Sharing the kinetic energy among the terms of the Cornell potential for bottomonium

In the continuum in three dimensions, H = −0.2∇² + V(r), in GeV and GeV⁻¹, for two quarks of mass 5, with V(r) = −0.25/r + 0.2r. Bound the lowest level E for ℓ = 0, ℓ = 1 and ℓ = 3 by splitting H into two one-term problems. Errors, in brackets, are relative to the kinetic energy.

Bounds are rounded outwards (lower ones down, upper ones up), and the scaled levels ε are rounded down. Errors come from the printed numbers.

Give each term a share x of T = −0.2∇². The lowest level of a sum is at least the sum of the lowest levels, which by scaling are 0.3125ε/x for −0.25/r and 0.2x^(1/3) ε for 0.2r. Each ε is the level for coefficients of unit size. It depends on λ, where the centrifugal term is (λ² − ¼)/r². For −1/r, ε = −1/(1 + 2λ)². Validated node counts bound ε from below in the other cases. The best shares make ⟨T⟩ equal in the pieces' own ground states. Next, λ²/r² can have its own shares y, so that a piece's kinetic part is proportional to x(−d²/dr² − 1/(4r²)) + yλ²/r², and its own λ is λ√(y/x). The best y make the pieces agree on ⟨1/r²⟩ too. Moments are uncertified, as is a piece's slack, which is its energy in the true state minus its lowest level. Errors are measured from the middle of the true level's interval.

For ℓ = 0, λ = 0.5, and the true level has 0.224971 < E < 0.224972, ⟨T⟩ ≈ 0.263 and ⟨1/r²⟩ ≈ 2.26. With ε = −0.25 and 2.3381, equal shares give −0.1563 + 0.3712, or E ≥ 0.214 (4.2%), and ⟨T⟩ ≈ 0.313 and 0.247. Shares 0.545 and 0.455 give −0.14335 + 0.35966, or E ≥ 0.2163 (3.3%), with ⟨T⟩ ≈ 0.263 and 0.263, and ⟨1/r²⟩ ≈ 2.63 and 1.90. With both kinds of share:
term | x | y | own λ | ε | level | ⟨1/r²⟩ | share of slack
−0.25/r | 0.42 | 0.695 | 0.64319 | −0.191296 | −0.14233 | 2.30 | 60%
0.2r | 0.58 | 0.305 | 0.36258 | 2.18097 | 0.36377 | 2.31 | 40%
This sums to E ≥ 0.2214 (1.4%), so y removes 59% of the error. The radial function exp(−½(r/b)²) has ⟨H⟩ ≈ 0.3/b² − 0.282095/b + 0.225676b. At b = 1.09 that is 0.2525 − 0.2588 + 0.2460, so E ≤ 0.240 (5.7%). The radial function exp(−½(r/b)^1.4) has ⟨H⟩ ≈ 0.1432263/b² − 0.207207/b + 0.329295b. At b = 0.74 that is 0.261553 − 0.280009 + 0.243678, so E ≤ 0.22523 (0.098%).

For ℓ = 1, λ = 1.5, and the true level has 0.5367895 < E < 0.5367896, ⟨T⟩ ≈ 0.275 and ⟨1/r²⟩ ≈ 0.401. With ε = −0.0625 and 3.36125, equal shares give −0.0391 + 0.5336, or E ≥ 0.494 (16%), and ⟨T⟩ ≈ 0.0781 and 0.356. Shares 0.266 and 0.734 give −0.07343 + 0.60641, or E ≥ 0.5329 (1.4%), with ⟨T⟩ ≈ 0.276 and 0.275, and ⟨1/r²⟩ ≈ 0.460 and 0.386. With both kinds of share:
term | x | y | own λ | ε | level | ⟨1/r²⟩
−0.25/r | 0.14 | 0.326 | 2.2889 | −0.032141 | −0.071743 | 0.401
0.2r | 0.86 | 0.674 | 1.3279 | 3.19709 | 0.608066 | 0.402
This sums to E ≥ 0.53632 (0.17%), so y removes 88% of the error. The radial function r exp(−½(r/b)^1.6) has ⟨H⟩ ≈ 0.29221425/b² − 0.1476157/b + 0.39291814b. At b = 1.03 that is 0.2754400 − 0.1433162 + 0.4047057, so E ≤ 0.536830 (0.015%).

For ℓ = 3, λ = 3.5, and the true level has 0.9287886 < E < 0.9287887, ⟨T⟩ ≈ 0.365 and ⟨1/r²⟩ ≈ 0.120. With ε = −0.015625 and 5.05092, equal shares give −0.0098 + 0.8018, or E ≥ 0.792 (37%), and ⟨T⟩ ≈ 0.0195 and 0.535. Shares 0.116 and 0.884 give −0.04209 + 0.96951, or E ≥ 0.9274 (0.38%), with ⟨T⟩ ≈ 0.363 and 0.366, and ⟨1/r²⟩ ≈ 0.130 and 0.119. With both kinds of share:
term | x | y | own λ | ε | level | ⟨1/r²⟩
−0.25/r | 0.047 | 0.13 | 5.8209 | −0.00625722 | −0.0416039 | 0.120
0.2r | 0.953 | 0.87 | 3.3441 | 4.93015 | 0.9703337 | 0.120
This sums to E ≥ 0.928729 (0.016%), so y removes 96% of the error. The radial function r³ exp(−½(r/b)^1.7) has ⟨H⟩ ≈ 0.56246845/b² − 0.1031231/b + 0.5211048b. At b = 1.24 that is 0.3658093 − 0.0831638 + 0.6461700, so E ≤ 0.928816 (0.0075%).